Order of two Bloch levels at k = (1/2, 0, −1/2) in a monoclinic lattice with space group P2

A particle in the infinite continuum has H = −∇² + V, with

V = −0.2 C₁ + 0.3 C₂ − 0.2 C₃ + 0.2 C₄
C₁ = cos y
C₂ = sin y
C₃ = cos x sin y
C₄ = cos y cos z

The coordinates are the phases bᵢ·r of the cell's reciprocal basis, so ∇² = ∂x² + 0.5∂x∂z + 0.75∂y² + 2∂z², with energies in units of ħ²b₁²/2m. Reciprocal vectors G = (h, j, l) have integer entries, and |G|² = h² + 0.5hl + 0.75j² + 2l².

At Bloch vector k = (1/2, 0, −1/2), sector A is even under (x, y, z) → (−x, y, −z). Sector B is odd under (−x, y, −z). Bound their lowest levels, E_A and E_B, and Δ = E_B − E_A.

Bounds are rounded outwards (lower ones down, upper ones up). Percentages, and bounds on Δ for this V, come from the printed numbers.

Term by term V ≥ −(0.2×1 + 0.3×1 + 0.2×1 + 0.2×1) = −0.9, and subdividing the cell proves V ≥ v = −0.641.

Sector A has symmetrized waves of kinetic energy 0.625, 0.875, 1.375, …, of which 15 are needed.

function | kinetic energy t | mean square
f₁ = cos(x/2 − z/2) | 0.625 | 1/2
f₂ = cos(x/2 + z/2) | 0.875 | 1/2
f₃ = cos(x/2 − z/2) cos y | 1.375 | 1/4
f₄ = cos(x/2 − z/2) sin y | 1.375 | 1/4
f₅ = cos(x/2 + z/2) cos y | 1.625 | 1/4
f₆ = cos(x/2 + z/2) sin y | 1.625 | 1/4
f₇ = cos(3x/2 − z/2) | 2.375 | 1/2
f₈ = cos(3x/2 − z/2) sin y | 3.125 | 1/4
f₉ = cos(x/2 − z/2) cos 2y | 3.625 | 1/4
f₁₀ = cos(x/2 − z/2) sin 2y | 3.625 | 1/4
f₁₁ = cos(x/2 + z/2) cos 2y | 3.875 | 1/4
f₁₂ = cos(x/2 + z/2) sin 2y | 3.875 | 1/4
f₁₃ = cos(x/2 − 3z/2) cos y | 5.125 | 1/4
f₁₄ = cos(3x/2 − z/2) cos 2y | 5.375 | 1/4
f₁₅ = cos(x/2 − 3z/2) sin 2y | 7.375 | 1/4

C₁f₁ = f₃
C₂f₁ = f₄
C₃f₁ = (1/2) f₆ + (1/2) f₈
C₄f₁ = (1/2) f₅ + (1/2) f₁₃
Vf₁ = −0.2 f₃ + 0.3 f₄ + 0.1 f₅ − 0.1 f₆ − 0.1 f₈ + 0.1 f₁₃
C₁f₄ = (1/2) f₁₀
C₂f₄ = (1/2) f₁ − (1/2) f₉
C₃f₄ = (1/4) f₂ + (1/4) f₇ − (1/4) f₁₁ − (1/4) f₁₄
C₄f₄ = (1/4) f₁₂ + (1/4) f₁₅
Vf₄ = 0.15 f₁ − 0.05 f₂ − 0.05 f₇ − 0.15 f₉ − 0.1 f₁₀ + 0.05 f₁₁ + 0.05 f₁₂ + 0.05 f₁₄ + 0.05 f₁₅

So f₁ has energy θ = 0.625, and squared couplings (after normalization) w₃ = 0.2²/2 = 0.02, w₄ = 0.3²/2 = 0.045, w₅ = 0.1²/2 = 0.005, w₆ = 0.1²/2 = 0.005, w₈ = 0.1²/2 = 0.005 and w₁₃ = 0.1²/2 = 0.005. Orthogonal to f₁ and f₄, H ≥ t + v ≥ 0.875 − 0.641 = 0.234. So E = 0.228 is a lower bound if the Schur complement of H − E on f₁ and f₄ is nonnegative. Each other function lowers that by at most the product of its couplings over t + v − E, which leaves 1/2 × [[a, b], [b, c]], with
a = 0.397 − 0.02/0.506 − 0.01/0.756 − 0.005/2.256 − 0.005/4.256 ≥ 0.3408
c = 0.5735 − 0.0025/0.006 − 0.0025/1.506 − 0.01625/2.756 − 0.0025/3.006 − 0.00125/4.506 − 0.00125/6.506 ≥ 0.1479
b = 0.15
As a > 0 and ac ≥ b², E_A ≥ 0.228. From above, f₁ + u f₄ has energy (0.625 + 0.3 u + 0.6875 u²)/(1 + 0.5 u²), and u = −0.37 gives E_A ≤ 0.570.

Sector B starts at t = 0.625, 0.875, 1.375, …, of which 15 are needed.

function | t | mean square
g₁ = sin(x/2 − z/2) | 0.625 | 1/2
g₂ = sin(x/2 + z/2) | 0.875 | 1/2
g₃ = sin(x/2 − z/2) sin y | 1.375 | 1/4
g₄ = sin(x/2 − z/2) cos y | 1.375 | 1/4
g₅ = sin(x/2 + z/2) sin y | 1.625 | 1/4
g₆ = sin(x/2 + z/2) cos y | 1.625 | 1/4
g₇ = sin(3x/2 − z/2) | 2.375 | 1/2
g₈ = sin(3x/2 − z/2) sin y | 3.125 | 1/4
g₉ = sin(x/2 − z/2) sin 2y | 3.625 | 1/4
g₁₀ = sin(x/2 − z/2) cos 2y | 3.625 | 1/4
g₁₁ = sin(x/2 + z/2) sin 2y | 3.875 | 1/4
g₁₂ = sin(x/2 + z/2) cos 2y | 3.875 | 1/4
g₁₃ = sin(x/2 − 3z/2) cos y | 5.125 | 1/4
g₁₄ = sin(3x/2 − z/2) cos 2y | 5.375 | 1/4
g₁₅ = sin(x/2 − 3z/2) sin 2y | 7.375 | 1/4

C₁g₁ = g₄
C₂g₁ = g₃
C₃g₁ = −(1/2) g₅ + (1/2) g₈
C₄g₁ = (1/2) g₆ + (1/2) g₁₃
Vg₁ = 0.3 g₃ − 0.2 g₄ + 0.1 g₅ + 0.1 g₆ − 0.1 g₈ + 0.1 g₁₃
C₁g₃ = (1/2) g₉
C₂g₃ = (1/2) g₁ − (1/2) g₁₀
C₃g₃ = −(1/4) g₂ + (1/4) g₇ + (1/4) g₁₂ − (1/4) g₁₄
C₄g₃ = (1/4) g₁₁ + (1/4) g₁₅
Vg₃ = 0.15 g₁ + 0.05 g₂ − 0.05 g₇ − 0.1 g₉ − 0.15 g₁₀ + 0.05 g₁₁ − 0.05 g₁₂ + 0.05 g₁₄ + 0.05 g₁₅

Here θ = 0.625, and w₃ = 0.3²/2 = 0.045, w₄ = 0.2²/2 = 0.02, w₅ = 0.1²/2 = 0.005, w₆ = 0.1²/2 = 0.005, w₈ = 0.1²/2 = 0.005 and w₁₃ = 0.1²/2 = 0.005. Keeping g₁ and g₃, with E = 0.228 below 0.875 − 0.641:
a = 0.397 − 0.02/0.506 − 0.01/0.756 − 0.005/2.256 − 0.005/4.256 ≥ 0.3408
c = 0.5735 − 0.0025/0.006 − 0.0025/1.506 − 0.01625/2.756 − 0.0025/3.006 − 0.00125/4.506 − 0.00125/6.506 ≥ 0.1479
b = 0.15
As a > 0 and ac ≥ b², E_B ≥ 0.228. From above, g₁ + u g₃ has energy (0.625 + 0.3 u + 0.6875 u²)/(1 + 0.5 u²), and u = −0.37 gives E_B ≤ 0.570.

So far −0.342 ≤ Δ ≤ 0.342, which leaves the order open. Now let P project on a sector's n functions of least kinetic energy, listed above or not. Ritz's upper bound ignores the rest. Schur's lower bound keeps the couplings to them, but lowers V to −0.641 among them. Aronszajn's lowers W = V + 0.641 ≥ 0 to WP(PWP)⁻¹PW, and also bounds the second level, which Temple's inequality needs.

sector | n | Ritz (upper) | Schur | Aronszajn | Temple | (upper − best lower)/splitting | time
A | 1 | 0.63 | 0.23 | 0.23 | no bound | 4252% | 4 ms
A | 4 | 0.544 | 0.496 | 0.508 | 0.399 | 383% | 5 ms
A | 10 | 0.5271 | 0.5233 | 0.5235 | 0.4841 | 38% | 5 ms
A | 22 | 0.52409 | 0.52396 | 0.52397 | 0.52167 | 1.3% | 5 ms
A | 49 | 0.5239806 | 0.5239792 | 0.5239793 | 0.5239368 | 0.014% | 11 ms
A | 108 | 0.52397938 | 0.52397937 | 0.52397937 | 0.52397920 | 0.00011% | 26 ms
B | 1 | 0.63 | 0.23 | 0.23 | no bound | 4252% | 4 ms
B | 4 | 0.547 | 0.520 | 0.522 | 0.394 | 266% | 4 ms
B | 10 | 0.5358 | 0.5329 | 0.5330 | 0.4986 | 30% | 5 ms
B | 22 | 0.533445 | 0.533380 | 0.533381 | 0.531828 | 0.68% | 10 ms
B | 49 | 0.53338731 | 0.53338631 | 0.53338632 | 0.53335053 | 0.011% | 37 ms
B | 108 | 0.53338639 | 0.53338637 | 0.53338637 | 0.53338627 | 0.00021% | 33 ms

Hence 0.00940699 ≤ Δ ≤ 0.00940702, and A is lower. Among all the levels at this k (uncertified), E_A is band 1 and E_B is band 2.

First-order perturbation theory gives Δ = 0, missing the splitting. Second order gives 0.625 − 0.065/0.75 − 0.01/1 − 0.005/2.5 − 0.005/4.5 ≈ 0.5252 for A, which is provably too high, by about 13% of |Δ|. For B it gives 0.625 − 0.065/0.75 − 0.01/1 − 0.005/2.5 − 0.005/4.5 ≈ 0.5252, which is provably too low, by about 87% of |Δ|.

By Hellmann–Feynman, ⟨C⟩ is a level's slope in that term's amplitude. Every term has mean 0 in f₁ and g₁. The means in the converged states are uncertified.

term | mean in state A | in state B
C₁ | 0.25 | 0.21
C₂ | −0.36 | −0.34
C₃ | 0.12 | 0.08
C₄ | −0.09 | −0.04

Removing any one term leaves a proved |Δ| ≤ 0.000001.